A strict-correlation bound on the ground state of six electrons hopping on 5 sites of a simple cubic lattice

A finite lattice model has six spin-½ electrons, at most two per site. The sites are A (0,0,0), B (0,0,1), C (1,0,1), D (1,1,1), E (1,2,1). The Coulomb pair energy 60/r is rounded to w = 60, 42, 35, 30, 27, 24 at squared distances r² = 1, 2, 3, 4, 5, 6. A pair on one site has w = 120. A trap 18r² around D gives the rounded site energies v = A 54, B 36, C 18, D 0, E 18. With n_i counting the particles on site i, the Hamiltonian is Ĥ = T + Σ v_i n_i + W, where W is the total repulsion and T hops with amplitude −t = −5 along the bonds AB, BC, CD, DE. E₀ is its lowest eigenvalue.

Bounds are rounded outwards (lower ones down, upper ones up). Gaps come from the printed numbers.

The pair energies are
    A   B   C   D   E
A 120  60  42  35  24
B     120  60  42  27
C         120  60  30
D             120  60
E                 120

Upper bounds. Without hopping, the best configuration (list of occupied sites) is ABCDEE, with repulsion 701 and site energy 144, so E₀ ≤ 845. A trial vector from diagonalizing 100 states of least |S_z| gives E₀ ≤ 840.30, with ⟨n⟩ = A 1.01, B 0.98, C 1.02, D 1.00, E 1.98 (rounding makes them total 5.99). Gaps are relative to the 4.70 that hopping gains.

Lower bounds. For any potential u, Ĥ = (T + Σ (v_i + u_i) n_i) + (W − Σ u_i n_i). The first part describes free fermions, and is at least the sum of its lowest filled levels, which are rounded down here. The second is classical, and is at least its minimum over the 45 configurations.
1. Take u = 0. The filled levels sum to −2·2.49 + 2·17.15 + 2·19.93 = 69.18. The classical minimum is 701, at ABCDEE. So E₀ ≥ 770.18 (gap 1492%).
2. Take u = −v, which leaves bare hopping. The filled levels sum to −2·8.67 − 2·5.00 + 2·0.00 = −27.34. The classical minimum is 701 + 144 = 845, at ABCDEE. So E₀ ≥ 817.66 (gap 482%).
3. Take the mean field of the trial occupations, Σ_{j≠i} w_ij ⟨n_j⟩ + 60⟨n_i⟩, rounded and shifted: u = (0, 31, 37, 72, 15). The filled levels sum to 2·32.35 + 2·50.84 + 2·53.85 = 274.08. The classical minimum is 757 − 227 = 530, at ABCDDE. So E₀ ≥ 804.08 (gap 771%).
4. Maximize over u, which is Kohn–Sham theory with the strictly correlated functional, and round: u = (3, 21, 39, 56, 0). The filled levels sum to 2·17.34 + 2·48.88 + 2·53.79 = 240.02. The classical minimum is 757 − 175 = 582, at ABCDDE (tied with ABCDEE). So E₀ ≥ 822.02 (gap 389%).

Before u is rounded, mixtures of the free ground states and of the classical minima share one density, A 1.00, B 1.00, C 1.00, D 1.01, E 1.99 (uncertified). The determinant of the filled levels is itself a trial state, with energy at most 885.3, which is worse than not hopping at all. The gap of 18.28 has two sources: the trial vector lies 14.51 above step 4's sum of levels and 3.77 above its classical minimum. Eight of the vector's likeliest configurations are
configuration | repulsion W | Σu | W − Σu above its minimum | probability
ABCDEE | 701 | 119 | 0 | 0.914
ABCCEE | 726 | 102 | 42 | 0.022
AACDEE | 730 | 101 | 47 | 0.018
ABCDDE | 757 | 175 | 0 | 0.015
ACCDEE | 767 | 137 | 48 | 0.0086
BBCDEE | 792 | 137 | 73 | 0.0077
ABDDEE | 796 | 136 | 78 | 0.0068
ABBDEE | 755 | 101 | 72 | 0.0041

Changing the hopping, with u optimized anew and each gap relative to that hopping's gain:
t | E₀ ≥, with u = 0 | E₀ ≥, best u | E₀ ≤ | gap
1 | 772.8 | 840.502 | 844.807 | 2231%
3 | 771.9 | 831.36 | 843.28 | 693%
5 | 770.1 | 822.02 | 840.30 | 389%
10 | 761.8 | 798.22 | 827.60 | 169%
30 | 680.4 | 698.93 | 740.63 | 40%
100 | 306.9 | 327.87 | 371.18 | 9.1%